Casimir bounds for a Heisenberg magnet on an infinite decorated chain of three sites per cell

Site i has spin sᵢ and spin vector Sᵢ (ħ = 1). H is the sum of h over all shifts of the site numbers by multiples of 3. Enclose the ground-state energy per cell, e₀, for
  (a) h = 3S₁·S₂ + S₁·S₄ + S₂·S₃ + S₃·S₄, with all spins 1/2
  (b) h = 3S₁·S₂ + 4S₁·S₄ + 4S₂·S₃ + 4S₃·S₄, with all spins 1/2
  (c) h = 4S₁·S₂ + 3S₁·S₄ + 4S₂·S₃ + 3S₃·S₄, with spin 1/2 on sites 1 and 3; 3/2 on site 2

Bounds are rounded outwards (lower ones down, upper ones up). Percentages come from the rounded numbers as printed.

(a) Giving each term its own lowest eigenvalue, e₀ ≥ −9/2. Larger blocks can do better, and the addition of angular momenta solves some of them. Translates of a term count as the same term.

If the spins of two groups of sites add up to p ≥ q, the scalar product of their spin vectors is at least −q(p + 1). Allowing stars (a site with some of its neighbours), write h as the sum of the left sides in
  S₁·S₂ ≥ −(1/2)·(3/2) = −3/4
  (1/2)S₄·(S₃ + S₅) ≥ −(1/2)·(1/2)·2 = −1/2
  (1/2)S₄·(S₁ + S₃ + S₅ + S₇) ≥ −(1/2)·(1/2)·3 = −3/4
  S₂·(S₁ + S₃) ≥ −(1/2)·2 = −1
The shared terms add up: 1 + 1/2 + 1/2 + 1 = 3 for S₁·S₂; 1/2 + 1/2 = 1 for S₃·S₄; (1/2)·2 = 1 for S₁·S₄. So e₀ ≥ −3. Allowing bipartite blocks (two groups with every bond between them) gains nothing.

For an upper bound, take the state, repeated every six sites, with
  S₇ + S₉ (spin 1) and S₆ + S₈ (spin 1) coupled to spin 0, with scalar product −2
  the singlet S₄·S₅ = −3/4
In a group of sites at its largest spin p, Sᵢ acts as sᵢ/p times the group's spin, and an inner bond gives sᵢsⱼ. A bond between separate factors of the state gives ⟨Sᵢᶻ⟩⟨Sⱼᶻ⟩. Two cells give e₀ ≤ [3·(−1/2) − 1/2 + 3·(−3/4) − 1/2]/2 = −19/8 = −2.375.

Hence −3 ≤ e₀ ≤ −2.375, a gap of 26% of the trial energy's depth below the spectrum's mean (at 0). A ring of 12 sites gives −2.603 (uncertified).

(b) Term by term, e₀ ≥ −45/4.

Allowing stars, write h as the sum of the left sides in
  S₂·S₃ ≥ −3/4
  2S₄·(S₁ + S₃ + S₅ + S₇) ≥ −2·(1/2)·3 = −3
  S₂·(S₁ + S₃) ≥ −1
  2S₃·(S₂ + S₄) ≥ −2·(1/2)·2 = −2
Here 1 + 1 + 2 = 4 for S₂·S₃; 2·2 = 4 for S₁·S₄; 2 + 2 = 4 for S₃·S₄; 2 + 1 = 3 for S₁·S₂. So e₀ ≥ −27/4 = −6.75. Allowing bipartite blocks gains nothing.

For an upper bound, take the state, repeated every six sites, with
  S₅ + S₇ (spin 1) and S₄ + S₆ (spin 1) coupled to spin 0, with scalar product −2
  the singlet S₂·S₃ = −3/4
Two cells give e₀ ≤ [4·(−3/4) + 3·(−1/2) + 4·(−1/2) + 4·(−1/2) + 4·(−1/2)]/2 = −21/4 = −5.25.

Hence −6.75 ≤ e₀ ≤ −5.25, a gap of 29% of the trial energy's depth below the spectrum's mean (at 0). A ring of 12 sites gives −6.102.

(c) Term by term, e₀ ≥ −29/2.

Allowing stars, write h as the sum of the left sides in
  (3/2)S₄·(S₁ + S₃ + S₅ + S₇) ≥ −(3/2)·(1/2)·4 = −3
  (5/2)S₂·(S₁ + S₃) ≥ −(5/2)·1·(5/2) = −25/4
  (3/2)S₃·(S₂ + S₄) ≥ −(3/2)·(1/2)·3 = −9/4
Here (3/2)·2 = 3 for S₁·S₄; 3/2 + 3/2 = 3 for S₃·S₄; 3/2 + 5/2 = 4 for S₁·S₂; 5/2 + 3/2 = 4 for S₂·S₃. So e₀ ≥ −23/2 = −11.5. Allowing bipartite blocks gains nothing.

For an upper bound, take the state, repeated every six sites, with
  S₁ + S₃ (spin 1) and S₂ coupled to spin 1/2 up, with scalar product −5/2 and ⟨S₁ᶻ⟩ = ⟨S₃ᶻ⟩ = −1/6, ⟨S₂ᶻ⟩ = 5/6
  S₅ and S₄ + S₆ (spin 1) coupled to spin 1/2 down, with scalar product −5/2 and ⟨S₄ᶻ⟩ = ⟨S₆ᶻ⟩ = 1/6, ⟨S₅ᶻ⟩ = −5/6
The moments follow from a rule: if spins p and q are coupled to total spin S with Sᶻ = S, the first has the mean z component [S(S+1) + p(p+1) − q(q+1)]/(2S + 2). Two cells give e₀ ≤ [4·(−5/4) + 3·(−1/6)·(1/6) + 4·(−5/4) + 3·(−1/6)·(1/6) + 4·(−5/4) + 3·(1/6)·(−1/6) + 4·(−5/4) + 3·(1/6)·(−1/6)]/2 = −61/6 ≤ −10.1666.

Hence −11.5 ≤ e₀ ≤ −10.1666, a gap of 13% of the trial energy's depth below the spectrum's mean (at 0). A ring of 9 sites gives −10.491.